Is there a gap in a chain of 3 species with biased exchange?

Each site of an infinite chain has the states |0⟩, |1⟩, |2⟩, and H = Σhᵢ, where hᵢ acts on 2 consecutive sites as P₁ + P₂ + 3P₃, with orthogonal projectors on
P₁: |01⟩ − 2|10⟩
P₂: 2|02⟩ − 3|20⟩
P₃: |12⟩ − 2|21⟩
Bound Δ, the infimum of the positive spectrum over all finite defects and domain walls between zero-energy states.

All bounds are rounded outwards (lower ones down, upper ones up). The factor after “at least” comes from the printed bounds, and is rounded down.

The moves conserve the counts N(1) and N(2). Up to period 3, the repeating patterns on which no term acts are 0, 1 and 2.

Upper bounds. H maps a finite defect in such patterns only to other shapes and positions of it, and any positive level among these is at least Δ (z is the Bloch phase per step, tried at ±1). A search of hundreds of defects for low levels gave these examples:
- …111 2 111… only hops, in steps of 1. On it 5H = 15 − 6z − 6z⁻¹. At z = 1 this is 3/5.
- …000 1 000… only hops, in steps of 1. On it 5H = 5 − 2z − 2z⁻¹. At z = 1 this is 1/5.
- …000 2 000… only hops, in steps of 1. On it 13H = 13 − 6z − 6z⁻¹. At z = 1 this is 1/13.

On 3 sites, h₁+h₂ splits the strings on which it acts into connected classes:
001 010 100 (and 1 more with this spectrum): [[1,−2,0], [−2,5,−2], [0,−2,4]]/5, eigenvalues 0, 3/5, 7/5
002 020 200 (and 1 more with this spectrum): [[4,−6,0], [−6,13,−6], [0,−6,9]]/13, eigenvalues 0, 7/13, 19/13
012 021 102 120 201 210: [[52,−78,−26,0,0,0], [−78,176,0,0,−30,0], [−26,0,72,−30,0,0], [0,0,−30,84,0,−78], [0,−30,0,0,58,−26], [0,0,0,−78,−26,208]]/65, eigenvalues 0, 0.528, 0.790, 1.48, 3.36, …
112 121 211 (and 1 more with this spectrum): [[3,−6,0], [−6,15,−6], [0,−6,12]]/5, eigenvalues 0, 9/5, 21/5

Lower bounds. Let εₘ be the least nonzero level of m consecutive terms with open ends. Terms more than 1 apart commute, so their products are ≥ 0, and ‖h‖ ≤ 3. Squaring the block and adding its translates, as Knabe did, then gives Δ ≥ (mεₘ − 3)/(m − 1), which no length below makes positive. A semidefinite program also finds a γ for which H² − γH splits into positive m-term pieces and positive distant products, so Δ ≥ γ.
m | largest matrix | εₘ ≥ | in the class of | unknowns in the program | γ | seconds
2 | 6 | 0.5277 | 012 | 3 | 0.0769230 | 0.02
3 | 12 | 0.3378 | 0122 | – | not run | <0.01
4 | 30 | 0.2460 | 01222 | – | not run | 0.02
5 | 90 | 0.1953 | 012222 | – | not run | 0.04
6 | 210 | 0.1644 | 0122222 | – | not run | 0.1

A short certificate, checked exactly, is M = {h₁,h₂} + ΣᵢΣ_P aᵢ(P) g(P) Pᵢ ≥ 0, where h = Σg(P) P:
projector | g | a₁, a₂ | g − Σa
P₁ | 1 | 2/3, 10/39 | 1/13
P₂ | 1 | 6/13, 6/13 | 1/13
P₃ | 3 | 4/3, 62/39 | 1/13
The anticommutators have total weight 1 at distance 1, as in H², and farther terms commute and have products ≥ 0. So the translates of M add up to at most H² − (1/13)H, and Δ ≥ 1/13. On each class of connected states on which a term acts, M is
001 010 100 (and 1 more with this spectrum): [[50,−178,156], [−178,642,−572], [156,−572,520]]/975, characteristic polynomial x(24375x² − 30300x + 224), eigenvalues 0, 0.00744, 1.24
002 020 200 (and 1 more with this spectrum): [[24,−60,36], [−60,150,−90], [36,−90,54]]/169, eigenvalues 0 (×2), 228/169
012 021 102 120 201 210: eigenvalues 0, 0.00472, 0.0178, 1.50, 6.92, …
112 121 211 (and 1 more with this spectrum): [[310,−854,468], [−854,2436,−1456], [468,−1456,1040]]/325, characteristic polynomial x(8125x² − 94650x + 41748), eigenvalues 0, 0.459, 11.2

The certificate meets the last defect's level, so Δ = 1/13 exactly. The level ε₆ exceeds Δ by a factor of at least 2.1.